Quantum bond vibrations in a C₁₆H₁₄ skeleton with one six-membered ring and one seven-membered ring

In a Su–Schrieffer–Heeger model without Coulomb terms, 16 π electrons in all, each of spin ½, move on 16 carbon atoms, bonded along 1–2–3–4–5–6–7–8–9–10–11–12–2, 4–10, 6–13–14–15–16. The one-electron matrix h has −t on each of the 17 bonds, and each t is the coordinate of its own untruncated oscillator, with the potential (t − 1)²/κ and the quantum ω. In units of an unstrained bond's hopping, κ = 0.5 and ω = 0.1. Enclose the ground energy E, counted from the free oscillators' zero-point energy.

Bounds are rounded outwards (lower ones down, upper ones up), and both terms of a bond's energy are rounded so as to lower it. The tables' gaps come from the printed numbers.

At t = 1, det(x + h) = x¹⁶ − 17x¹⁴ + 114x¹² − 387x¹⁰ − 2x⁹ + 708x⁸ + 14x⁷ − 682x⁶ − 32x⁵ + 308x⁴ + 26x³ − 47x² − 6x + 1. The occupied Hückel levels are −2.352, −1.966, −1.651, −1.425, −1.305, −0.958, −0.518, −0.099, which before rounding give −20.547. A Lewis structure that doubles 1–2, 3–4, 5–6, 7–8, 9–10, 11–12, 13–14, 15–16, at t = 1.5, gives E ≤ −8·2.5 = −20.

At any geometry the electrons' energy is at least −tr|X|, with X = h − μ, and tr|X| ≤ tr(A + XA⁻¹X)/2 for every matrix A > 0. That is quadratic in the t's, so H lies above a set of softened harmonic oscillators. For μ = 0 and a diagonal A, each atom adds −A/2. A bond gains −ct², with c the mean of 1/A on its two atoms, and its ground energy is −c/(1 − κc) + (ω/2)(√(1 − κc) − 1).
A = 2, as in McClelland's bound, gives E ≥ −16·1 − 17(0.6667 + 0.0067) = −27.4478. Better, take A = 1.4 on the two atoms with one bond, 1.9 on the ten atoms with two bonds and 2.3 on the four atoms with three bonds:
one bond of type 1–2: c = 165/266, 1 − κc = 367/532, energy −0.8992 − 0.0085
one bond of type 1–3: c = 185/322, 1 − κc = 459/644, energy −0.8062 − 0.0078
five bonds of type 2–2: c = 10/19, 1 − κc = 14/19, energy −0.7143 − 0.0071
nine bonds of type 2–3: c = 210/437, 1 − κc = 332/437, energy −0.6326 − 0.0065
one bond of type 3–3: c = 10/23, 1 − κc = 18/23, energy −0.5556 − 0.0058
So E ≥ −(2·1.4 + 10·1.9 + 4·2.3)/2 − 1·0.9077 − 1·0.814 − 5·0.7214 − 9·0.6391 − 1·0.5614 = −27.142.

From above, relaxing the bonds to t = 1 + κp, with p the bond order, moves the levels to −3.01, −2.54, −2.17, −1.89, −1.68, −1.31, −0.80, −0.19, at an elastic cost of 3.340. From the unrounded levels, that determinant gives E ≤ −23.839, and mixing in states with one phonon and one electron–hole pair gives E ≤ −23.882 (40 ms). The unrounded levels' HOMO–LUMO gap goes from 0.395 to 0.658. The tables give upper minus lower bound relative to the upper bound's gain over Hückel, here 3.335. The choice A = |X|, with μ at the Fermi level, makes the inequality exact at one geometry. At the relaxed one its diagonal is 1.09, 2.13, 1.56, 2.04, 1.53, 2.02, 1.61, 1.73, 1.61, 1.98, 1.73, 1.66, 1.68, 1.68, 1.82, 1.32. The first two rows are worked above, and each later bound is a separate certificate with a full matrix A.
A | E ≥ | gap
a number | −27.4478 | 107%
by number of bonds | −27.142 | 98%
|X| with every t ≈ 1.30 | −24.752 | 26%
|X| at the relaxed geometry | −24.074 | 5.8%
optimized (8 ms) | −24.063 | 5.4%

At the relaxed geometry the comparison potential touches the true one and is convex, so for classical nuclei that geometry is the global minimum (to 10⁻⁶ in energy). The optimized A leaves frequencies of 0.50 to 0.88 times ω. Against the determinant it loses 0.224, 3.6% of that in the potential's minimum and 96.4% in zero-point energy, while the phonon admixture gains 0.043. Uncertified:
bonds | Hückel p | relaxed t | mean t in the lower bound
1–2 | 0.71 | 1.38 | 1.37
2–3, 6–7, 10–11 | 0.51 | 1.23 | 1.24
2–12 | 0.46 | 1.21 | 1.21
3–4 | 0.66 | 1.36 | 1.34
4–5 | 0.52 | 1.24 | 1.24
4–10 | 0.44 | 1.21 | 1.21
5–6 | 0.65 | 1.35 | 1.34
6–13 | 0.46 | 1.20 | 1.21
7–8 | 0.71 | 1.38 | 1.36
8–9 | 0.59 | 1.27 | 1.28
9–10 | 0.63 | 1.34 | 1.33
11–12 | 0.79 | 1.41 | 1.40
13–14 | 0.79 | 1.42 | 1.41
14–15 | 0.48 | 1.21 | 1.21
15–16 | 0.87 | 1.45 | 1.45

one change | range of relaxed t | E ≥, relaxed A | E ≥, optimized A | E ≤ | gap
ω = 0.03 | as above | −23.910 | −23.909 | −23.852 | 1.7%
ω = 0.3 | as above | −24.543 | −24.471 | −23.956 | 15%
ω = 0.5 | as above | −25.012 | −24.846 | −24.018 | 24%
ω = 1 | as above | −26.184 | −25.701 | −24.141 | 43%
κ = 0.1 | 1.04 to 1.09 | −21.254 | −21.253 | −21.209 | 6.6%
κ = 0.2 | 1.09 to 1.18 | −21.959 | −21.956 | −21.873 | 6.3%
κ = 0.3 | 1.13 to 1.27 | −22.664 | −22.658 | −22.540 | 5.9%
κ = 1.2 | 1.40 to 2.13 | unstable | −29.036 | −28.701 | 4.1%
κ = 1.5 | 1.46 to 2.43 | unstable | −31.210 | −30.835 | 3.6%